Temple and Schur bounds for Ni₃Cr as a triangle with a dangling site

Sites 1, 2, 4 are Ni²⁺ (s = 1); site 3 is Cr³⁺ (s = 3/2). H = Σ J Sᵢ·Sⱼ over 4 bonds (model values, cm⁻¹):
J = 12 on 1–3, 2–3
J = 8 on 3–4
J = −8 on 1–2
Bound E(S), the lowest energy of total spin S, and find the ground state's spin.

Bounds are rounded outwards (lower ones down, upper ones up), and the terms of Schur's sum are rounded up. Errors and differences come from the printed numbers.

With S(…) summing spins, H is H₀ = −8 S₁·S₂ + 12 S(1,2,4)·S₃ plus V = −4 S₃·S₄. If S(1,2) and S(1,2,4) have spins a and b, H₀ has Kambe's levels ε = −4 a(a+1) − 6 b(b+1) + 6 S(S+1) − 6.5. Also −4 S₃·S₄ ≥ −4×(3/2)×1 = −6.

By Weyl, a sector's nth level is at least its nth ε − 6; ρ is this bound for n = 2. Its first Kambe state has ⟨H⟩ = η ≥ E, where each bond of V adds J × projection factors × the dot product of the groups it joins. V's squared elements w to other states follow from 6j symbols, and only nonzero ones are listed. Temple gives E ≥ η − Σw/(ρ − η) if η < ρ. The Schur complement gives E ≥ L if L < ρ and Σ w/(ε − 6 − L) ≤ η − L.

S = 3/2, 7 multiplets: (a, b) = (2, 3) at ε = −80, (2, 2) at −44, (1, 2) at −28, (2, 1) at −20, …
  η = −80 − 4×(1/3)×(−6) = −72, and ρ = −50.
  To (2, 2) at −44: w = 4²×7/10 = 11.2
  Temple: E ≥ −72 − 11.2/22 ≥ −72.510.
  Schur: L = −72.498 works, as 11.2/22.498 ≤ 0.4979 ≤ 0.498.

S = 1/2, 5 multiplets: (a, b) = (2, 2) at ε = −62, (1, 2) at −46, (2, 1) at −38, (1, 1) at −22, …
  η = −62 − 4×(1/6)×(−9/2) = −59, and ρ = −52.
  To (2, 1) at −38: w = 4²×9/16 = 9
  Temple: E ≥ −59 − 9/7 ≥ −60.286.
  Schur: L = −59.578 works, as 9/15.578 ≤ 0.5778 ≤ 0.578.

Diagonalization certifies −72.37579 ≤ E(3/2) ≤ −72.37578. Errors from that upper end, relative to η − E ≈ −72 + 72.37578 = 0.37578, with Schur and Ritz keeping the lowest Kambe states exactly:
  Weyl: ≥ −86 (3626%)
  Temple: ≥ −72.510 (36%)
  1 state: ≥ −72.498 (33%), ≤ −72 (100%)
  2 to 3 states: ≥ −72.37641 (0.17%), ≤ −72.3687 (1.9%)
  5 states: ≥ −72.37579 (<0.01%), ≤ −72.37578 (<0.01%)

For other spins Weyl gives E(5/2) ≥ −56 from (2, 3), E(7/2) ≥ −14 from (2, 3), E(9/2) ≥ 40 from (2, 3). So S = 3/2 is lowest, by between −59.578 + 72.37578 = 12.79778 and −59 + 72.37579 = 13.37579 cm⁻¹.